A Delsarte–Yudin test of the axes through an eigenspace embedding of the point graph of a generalized quadrangle of order (3, 9) as a ground state of 1/r² on ℝP⁸⁹

N = 112 undirected axes in ℝ⁹⁰ act as classical particles. Two at an angle θ have the distance r = sin θ. The energy E sums 1/r² over all 6216 pairs, and E₀ is its minimum. The candidate is the axes through the vertices of the point graph of a generalized quadrangle of order (3, 9), which is distance-regular with intersection array {30, 27; 1, 10}, projected on the eigenspace 2 of its adjacency matrix and normalized.

Bounds are rounded outwards (lower ones down, upper ones up). Unlike other decimals, differences from a bound (also as percentages) use its printed value.

A vertex has 30, 81 others at graph distances 1, 2. The eigenvalue equation for the inner products t_i at distance i reads 30t₁ = 2, 1 + 2t₁ + 27t₂ = 2t₁, so they are 1/15, −1/27. Their squares sum to 56/45 over all vertices, which confirms the dimension 112/(56/45) = 90. For axes these inner products are squared.

With t = cos²θ, a pair has f(t) = 1/(1 − t). The zonal polynomials of ℝP⁸⁹ are P₁ = (90t − 1)/89, P₂ = (8648t² − 552t + 3)/8099, P₃ = (294784t³ − 45120t² + 1410t − 5)/251069, … Decimals are calculated from unrounded values, and then rounded.
t | partners n | f | P₁ | P₂ | P₃
1/729 | 81 | 729/728 | −71/7209 | 0.00027893 | −1.2546×10⁻⁵
1/225 | 30 | 225/224 | −3/445 | 5189/58573125 | 1.5983×10⁻⁶
So E/N = ½ Σ n f = 23139/416. The candidate's structure factors S_k = 1 + Σ n P_k are S₁ = 0, S₂ = 1.0253, S₃ = 0.99903, so it's a 1-design. Any configuration's S_k are sums of squares, and for h = Σ c_k P_k,
2E/N = 112c₀ − h(1) + Σ n (f − h) + Σ_(k≥1) c_k S_k.
A bound needs h ≤ f and c₁, c₂, … ≥ 0.

Interpolating f at its own 1/729, 1/729, 1/225, 1/225 gives Newton coefficients 729/728, 531441/529984, 1.007225698, 1.011722242, and h = 1.011492912 + 1.056995693 P₁ + 1.081498351 P₂ + 0.8616888687 P₃. It proves E₀/N ≥ 54.6377, and misses the candidate by (c₂S₂ + c₃S₃)/2 ≈ 0.985.

With S₁ = 0 the 111 partners have the mean t = 11/4995, so Jensen's inequality suggests a tangent nearby. At t = 1/454, f = 454/453 and f′ = 206116/205209, so the tangent is h = 1.011155348 + 0.9932596632 P₁. The slack f − h = (206116/205209)(t − 1/454)²/(1 − t) is nonnegative on [0, 1). Hence E₀/N ≥ (112c₀ − h(1))/2 ≈ (112 × 1.011155348 − 908/453)/2, and
55.622491 ≤ E₀/N ≤ 55.622597.

These bounds differ by 0.000106, which is 0.021% of the 0.515 saved over random positions. Of the slack, 27.0% comes from t = 1/729 and 73.0% from t = 1/225.